Temple's bound for Be₂H₄¹¹⁺ as an uneven chain

Nuclei 1–6, of charges 1, 1, 4, 1, 1, 4, are fixed on the z axis at 0, 0.5, 1, 1.75, 2.5 and 3.25. An electron in ℝ³, at distances r₁, …, r₆ from them, has H = −½Δ − 1/r₁ − 1/r₂ − 4/r₃ − 1/r₄ − 1/r₅ − 4/r₆ in atomic units. We enclose its ground energy E from a trial function's mean ⟨H⟩ and variance σ².

Bounds are rounded outwards (lower ones down, upper ones up), and gaps come from the printed numbers. Each basis's ⟨H⟩ and Eckart's numerator are rounded up, and ρ and Eckart's denominator down.

The point group is C∞v, and no two sites are equivalent. The distances, which the sums use unrounded, are
site | to 1 | to 2 | to 3 | to 4 | to 5 | to 6 | others' charge/distance, summed | ⟨H⟩ in its 1s orbital
1 | 0 | 0.5 | 1 | 1.75 | 2.5 | 3.25 | 8.20 | −6.45
2 | 0.5 | 0 | 0.5 | 1.25 | 2 | 2.75 | 12.8 | −7.54
3 | 1 | 0.5 | 0 | 0.75 | 1.5 | 2.25 | 6.78 | −14.7
4 | 1.75 | 1.25 | 0.75 | 0 | 0.75 | 1.5 | 10.7 | −8.07
5 | 2.5 | 2 | 1.5 | 0.75 | 0 | 0.75 | 10.2 | −7.76
6 | 3.25 | 2.75 | 2.25 | 1.5 | 0.75 | 0 | 4.45 | −12.4

The ground state has no node, so the group leaves it unchanged, and all trial functions below are invariant too. If ρ is at most the next level of that symmetry, then ⟨(H−E)(H−ρ)⟩ ≥ 0, so E ≥ ⟨H⟩ − σ²/(ρ − ⟨H⟩) once ⟨H⟩ < ρ. Birman–Schwinger with N Sturmian shells on each of the 6 sites and a bounded tail certifies these floors under the first three such levels:
N | lowest | second | third | time
2 | −22.7 | −22.3 | −13.4 | 60 ms
4 | −17.4 | −16.2 | −9.80 | 60 ms
6 | −15.8 | −14.1 | −9.26 | 80 ms
8 | −15.2 | −13.3 | −9.11 | 0.1 s
12 | −14.9 | −12.8 | −9.04 | 0.4 s
20 | −14.77 | −12.62 | −9.006 | 2.9 s
So take ρ = −12.7.

As a first trial function u, add up
e^(−15r₂²);
4e^(−2r₃²) + 10e^(−15r₃²).
With T = −½Δ and V = T − H, normalized u has ⟨T⟩ = 6.77, ⟨V⟩ = 21.02, ‖Tu‖² = 154.5, 2⟨Tu,Vu⟩ = 499.9 and ⟨V²⟩ = 623.4. So ⟨H⟩ is in [−14.26, −14.25] and σ² = ‖Hu‖² − ⟨H⟩² ≈ 154.5 − 499.9 + 623.4 − 203.3, from unrounded integrals, is at most 74.8, which gives E ≥ −14.26 − 74.8/1.55 ≥ −62.6.

Now give each site Gaussians with exponents 0.4×2.5ʲ, j = 0–31 for s, 1–10 for p, 1–6 for d and 2–4 for f, and keep their combinations of that symmetry; the interval integrals take 36 s. Temple uses the Ritz vector, and Lehmann's bound is Temple's maximized over the basis, which grows in j or in angular momentum, whichever gives the smaller σ². The split is the percentage of σ² within 0.03 of a site, from 0.03 to 0.3, and beyond 0.3 (uncertified).
basis | size | ⟨H⟩ | σ² ≤ | split | Temple | Lehmann | its gap/(−E)
s, j≤3 | 24 | −14.02 | 68.8 | 40/53/7 | −66.2 | −59.1 | 306%
s, j≤6 | 42 | −14.69 | 47.6 | 88/12/<1 | −38.7 | −33.4 | 127%
s, j≤10 | 66 | −14.71 | 9.56 | 98/2/<1 | −19.5 | −19.0 | 29%
s, j≤15 | 96 | −14.717 | 1.16 | 85/10/5 | −15.30 | −15.28 | 3.8%
s, j≤20 | 126 | −14.717 | 0.276 | 37/43/20 | −14.86 | −14.85 | 0.90%
sp, j≤20 | 186 | −14.7214 | 0.126 | 80/13/7 | −14.784 | −14.782 | 0.41%
sp, j≤25 | 216 | −14.7214 | 0.0369 | 30/45/25 | −14.740 | −14.738 | 0.11%
spd, j≤25 | 252 | −14.72176 | 0.0111 | 92/4/4 | −14.7273 | −14.7271 | 0.036%
spd, j≤31 | 288 | −14.721763 | 0.00157 | 47/26/27 | −14.72254 | −14.72245 | 0.0047%
spdf, j≤31 | 306 | −14.721764 | 0.00143 | 51/23/26 | −14.72248 | −14.72238 | 0.0042%
In the last row Temple's bound is 0.00143/2.02 ≈ 0.00071 under ⟨H⟩, and beats the Sturmian floor −14.77.

Raising the top exponent from 3815 to 372529 divides σ² by 8.2 and lifts Temple's bound by 4.2, while the unrounded ⟨H⟩ moves by 9×10⁻⁵. A missing cusp costs variance in proportion to (charge × ψ)² at the site. The best ψ has |ψ| = 0.13 at {1}, |ψ| = 0.88 at {2}, |ψ| = 4.6 at {3}, |ψ| = 0.33 at {4}, |ψ| = 0.029 at {5} and |ψ| = 0.023 at {6}, which, counting every site, predicts shares of <1%, <1%, 100%, <1%, <1% and <1%; within 0.03 of the sites, the row s, j≤10 has <1%, <1%, 100%, <1%, <1% and <1%.

Leaving out some of the 306 functions moves the two unrounded bounds as follows:
left out | ⟨H⟩ rises by | Lehmann falls by
j>10 | 9.3×10⁻⁵ | 4.2
exponents up to 1 | 0.00050 | 0.0044
p | 0.00054 | 0.017
d | 0.00014 | 0.0062
f | 1.0×10⁻⁶ | 6.6×10⁻⁵
those on {1} | 5.5×10⁻⁵ | 0.0048
those on {2} | 0.0025 | 0.21
those on {3} | 0.64 | 43
those on {4} | 0.0010 | 0.039
those on {5} | 8.2×10⁻⁶ | 0.00020
those on {6} | 2.0×10⁻⁵ | 9.7×10⁻⁶

The second level's floor from N = 4, −16.2, is under E itself and can't serve as ρ. With ρ = −14.1 from N = 6, Temple's last gap would be 0.0023 in place of 0.00071. Lehmann's method with two levels under ρ = −9.01 gives E ≥ −14.72199. Its floor for the second level of this symmetry, with the second Ritz value, puts that level in [−12.54506, −12.54472], which is [2.17670, 2.17727] above E. By Eckart's inequality, at most (⟨H⟩ − E)/(ρ − E) ≤ 0.00023/2.02 ≤ 0.00012 of the last Ritz vector's squared norm lies outside the true state. Altogether −14.72199 ≤ E ≤ −14.721764.